BH₂⁶⁺ as an equilateral triangle: a lower bound from the local energy of a combination of Slater functions

An electron moves around these fixed nuclei, with positions (x, y, z) in bohr:
  1: charge 5 at (0.003, 0, 0)
  2: charge 1 at (−0.205, 0.12, 0)
  3: charge 1 at (−0.205, −0.12, 0)
E is the ground-state energy. In atomic units, without the constant repulsion between the nuclei, H = −∇²/2 + V, where V is the sum over the nuclei of −(charge)/(distance from the nucleus). Write Δ for ∇².
A variational calculation with many Gaussians gives E ≈ −19.668 (computed). The task is to prove a lower bound without a basis set.

Terms that are alike share a coefficient, and are written as sums:
  Σ is over all the nuclei
  Σ_A is over nucleus 1
  Σ_B is over nuclei 2 and 3
  Σ_K is over the pairs (1, 2) and (1, 3), 0.24 apart
  Σ_L is over the pair (2, 3), 0.24 apart
Inside a sum, a is the electron's distance from the first nucleus and b from the second. So |∇a| = 1 and Δa = 2/a, and c = ∇a·∇b is the cosine of the angle between the directions to the two nuclei. Also r² = x² + y² + z².

For a positive function P, which may have cusps but no kink across a surface, the local energy of φ = P is
  W = Hφ/φ = V − ΔP/(2P).
For any state ψ, integration by parts gives ⟨ψ|H − W|ψ⟩ = ∫|∇ψ − ψ∇φ/φ|²/2 ≥ 0, so E ≥ inf W (Barta's inequality). If P is a linear combination of fixed functions, W ≥ a given bound is one linear constraint on the coefficients for each point, so the best bound comes from linear programs, and needs no integrals. Only a few constraints are active. Adding a multiple of f to P changes W at the rate ((V − W)f − Δf/2)/P. The sum of these rates, weighted by the active constraints' Lagrange multipliers, is the rate at which the best bound starts to change, so it gives the coefficient's sign. The exception is an f that outgrows P far away, as a negative coefficient would then make P negative. Limits are for ε → 0⁺. Where W diverges, the constraint is that its leading coefficient is not negative, and the rates are those of that coefficient. The rates use the printed coefficients. Multipliers and optimized values are only computed. The multipliers add up to 1, apart from those where W diverges, and negligible ones are left out. “Proved” means that P > 0 and W ≥ the bound were verified for all configurations by interval arithmetic on boxes, with 1/r as a coordinate far away, and with each pole bounded through its coefficient. Proved bounds are rounded down, and the gaps and their percentages come from the bounds and E as printed.

Far away, W tends to −k²/2 if P falls off as exp(−kr), so the bound can only approach E if k ≤ √(−2E) ≈ 6.27. Start with equal orbitals on all the nuclei, P = Σ(exp(−5.3a)). At a nucleus, W has a pole with coefficient 5.3/P minus the charge. For one nucleus of each kind:
  nucleus 1: P ≈ 1.560, coefficient −1.603
  nucleus 2: P ≈ 1.560, coefficient 2.397
A negative pole leaves W unbounded below, so this gives no bound.

Each new term comes from a scan of simple ones, with exponents and constants sized from the variational calculation. Every candidate in turn is added, with all the coefficients roughly optimized, and is set aside if that fails or makes them very large. One of the rest is picked by how close its bound comes to the computed E, with a penalty for a long formula. The other candidates shown are sampled afterwards, favouring those that gain, but leaving out any that beat it or nearly tie. Pairs of the candidates shown are tried too, though some may be skipped. A pair is kept only if it looks clearly better than those tried that include the term picked and have no tiny coefficient. The search also tries dropping a term that it added earlier. These tries are reported only when they are adopted.

Round 1. About 80 candidates are tried for a term βf, including these:
  f = Σ_B(exp(−5.3a)), Δf = Σ_B((28.09 − 10.6/a) exp(−5.3a)).
  f = Σ_L((a + b) exp(−2.65a − 2.65b)), Δf = Σ_L((2/a − 5.3(a + b)/a + 2/b − 5.3(a + b)/b − 10.6(1 + c) + 14.045(1 + c)(a + b)) exp(−2.65a − 2.65b)). It outgrows P far away, so β ≥ 0.
  f = Σ_L(b² exp(−5.3a) + a² exp(−5.3b)), Δf = Σ_L((6 − 10.6b²/a + 28.09b² − 21.2bc) exp(−5.3a) + (6 − 10.6a²/b + 28.09a² − 21.2ac) exp(−5.3b)). It outgrows P far away, so β ≥ 0.
  f = exp(−10√(0.2 + r²)), Δf = (100r²/(0.2 + r²) + 10r²/((0.2 + r²)√(0.2 + r²)) − 30/√(0.2 + r²)) exp(−10√(0.2 + r²)).
  f = Σ_L(exp(−4.24a − 1.06b) + exp(−1.06a − 4.24b)), Δf = Σ_L((−8.48/a − 2.12/b + 1.1236(17 + 8c)) exp(−4.24a − 1.06b) + (−2.12/a − 8.48/b + 1.1236(17 + 8c)) exp(−1.06a − 4.24b)).
  f = Σ_B(exp(−5.3a)/(0.2 + a)), Δf = Σ_B((−10.6/(a(0.2 + a)) + 28.09/(0.2 + a) − 2/(a(0.2 + a)²) + 10.6/(0.2 + a)² + 2/(0.2 + a)³) exp(−5.3a)).
With all the coefficients optimized again:
  f | best β | bound
  Σ_B(exp(−5.3a)) | −0.90 | −26
  Σ_L((a + b) exp(−2.65a − 2.65b)) | no bound
  Σ_L(b² exp(−5.3a) + a² exp(−5.3b)) | no bound
  exp(−10√(0.2 + r²)) | −47 | −44
  Σ_L(exp(−4.24a − 1.06b) + exp(−1.06a − 4.24b)) | −0.89 | −44
  Σ_B(exp(−5.3a)/(0.2 + a)) | no bound
Keep Σ_B(exp(−5.3a)), so that P = Σ(exp(−5.3a)) + β Σ_B(exp(−5.3a)).
With β = −0.9, E ≥ −26.4 is proved, which leaves a gap of 6.7 to the computed E.
At the optimum, the active constraint is:
  (1) (−0.133, 0, 0), 0.14 from nuclei 1, 2 and 3: multiplier 1

Round 2. About 80 candidates are tried for a term γf, including these:
  f = Σ_K((a + b)² exp(−2.65a − 2.65b)), Δf = Σ_K((4(a + b)/a − 5.3(a + b)²/a + 4(a + b)/b − 5.3(a + b)²/b + 4(1 + c) − 21.2(1 + c)(a + b) + 14.045(1 + c)(a + b)²) exp(−2.65a − 2.65b)). It outgrows P far away, so γ ≥ 0.
  f = Σ_K(exp(−5.3a − 2.65b)), Δf = Σ_K((−10.6/a − 5.3/b + 7.0225(5 + 4c)) exp(−5.3a − 2.65b)).
  f = x² exp(−10√(0.05 + r²)), Δf = (2 + 100r²x²/(0.05 + r²) + 10r²x²/((0.05 + r²)√(0.05 + r²)) − 70x²/√(0.05 + r²)) exp(−10√(0.05 + r²)).
  f = Σ_L((a − b)² exp(−2.65a − 2.65b)), Δf = Σ_L((4(a − b)/a − 5.3(a − b)²/a − 4(a − b)/b − 5.3(a − b)²/b + 4(1 − c) + 14.045(1 + c)(a − b)²) exp(−2.65a − 2.65b)).
  f = Σ_K(a exp(−5.3b)), Δf = Σ_K((2/a − 10.6a/b + 28.09a − 10.6c) exp(−5.3b)). It outgrows P far away, so γ ≥ 0.
With all the coefficients optimized again:
  f | rate at (1) | best γ | bound
  Σ_K((a + b)² exp(−2.65a − 2.65b)) | −11 | no gain (meaning under about 1% of what is left to gain)
  Σ_K(exp(−5.3a − 2.65b)) | 26 | 0.43 | −21.0
  x² exp(−10√(0.05 + r²)) | 0.079 | 13 | −25.7
  Σ_L((a − b)² exp(−2.65a − 2.65b)) | −2.4 | −0.42 | −25.6
  Σ_K(a exp(−5.3b)) | −17 | no gain
Keep Σ_K(exp(−5.3a − 2.65b)), so that P = Σ(exp(−5.3a)) + β Σ_B(exp(−5.3a)) + γ Σ_K(exp(−5.3a − 2.65b)).
With γ = 0.4 and β = −0.89, E ≥ −21.06 is proved, which leaves a gap of 1.4.
At the optimum, the active constraints are:
  (1) (−0.19, 0, 0.17), 0.21 from nuclei 2 and 3: multiplier 0.81
  (2) (0.08, 0, 0), 0.077 from nucleus 1: multiplier 0.19

Round 3. About 80 candidates are tried for a term δf, including these:
  f = Σ_B(a exp(−5.3a)), Δf = Σ_B((2/a − 21.2 + 28.09a) exp(−5.3a)). It outgrows P far away, so δ ≥ 0.
  f = Σ_K(exp(−7.5a − 7.5b)), Δf = Σ_K((−15/a − 15/b + 112.5(1 + c)) exp(−7.5a − 7.5b)).
  f = Σ_A(a² exp(−5.3a)), Δf = Σ_A((6 − 31.8a + 28.09a²) exp(−5.3a)). It outgrows P far away, so δ ≥ 0.
  f = Σ_L(b² exp(−5.3a) + a² exp(−5.3b)). It outgrows P far away, so δ ≥ 0.
  f = Σ_L(ab exp(−7.5a − 7.5b)), Δf = Σ_L((2a/b + 2b/a − 15a(2 + c) − 15b(2 + c) + 2c + 112.5ab(1 + c)) exp(−7.5a − 7.5b)).
  f = Σ_K(exp(−5a − 5b)), Δf = Σ_K((−10/a − 10/b + 50 + 50c) exp(−5a − 5b)).
With all the coefficients optimized again:
  f | rates at (1), (2) | weighted sum | best δ | bound
  Σ_B(a exp(−5.3a)) | 1.8, −5.2 | 0.47 | no gain
  Σ_K(exp(−7.5a − 7.5b)) | −3.6, −4.3 | −3.7 | −0.20 | −20.40
  Σ_A(a² exp(−5.3a)) | −0.21, −1.5 | −0.46 | no gain
  Σ_L(b² exp(−5.3a) + a² exp(−5.3b)) | −3.1, −2.2 | −2.9 | no gain
  Σ_L(ab exp(−7.5a − 7.5b)) | 0.13, −0.043 | 0.097 | 5.0 | −20.67
  Σ_K(exp(−5a − 5b)) | −0.73, −5.4 | −1.6 | −0.23 | −20.73
Keep Σ_K(exp(−7.5a − 7.5b)), so that P = Σ(exp(−5.3a)) + β Σ_B(exp(−5.3a)) + γ Σ_K(exp(−5.3a − 2.65b)) + δ Σ_K(exp(−7.5a − 7.5b)).
With δ = −0.2, γ = 0.57 and β = −0.897, E ≥ −20.41 is proved, which leaves a gap of 0.74.

So far, P = Σ(exp(−5.3a)) − 0.897 Σ_B(exp(−5.3a)) + 0.57 Σ_K(exp(−5.3a − 2.65b)) − 0.2 Σ_K(exp(−7.5a − 7.5b))
gives E ≥ −20.41. The gap is 3.8% of the binding energy, −E.

The search went further, and tried other values of k. Those steps are left out, as each gained little or was not proved, but they did lead to a better bound. The best one proved is E ≥ −20.27, which leaves a gap of 0.60, and comes from
  P = Σ(exp(−5.3a)) − 0.898 Σ_B(exp(−5.3a)) + 0.5 Σ_K(exp(−5.3a − 2.65b)) − 0.16 Σ_K(exp(−7.5a − 7.5b)) − 0.16y² exp(−5.3√(0.2 + r²))/(0.2 + r²) + 0.13 Σ_L((a² − b²) exp(−10a) + (b² − a²) exp(−10b)).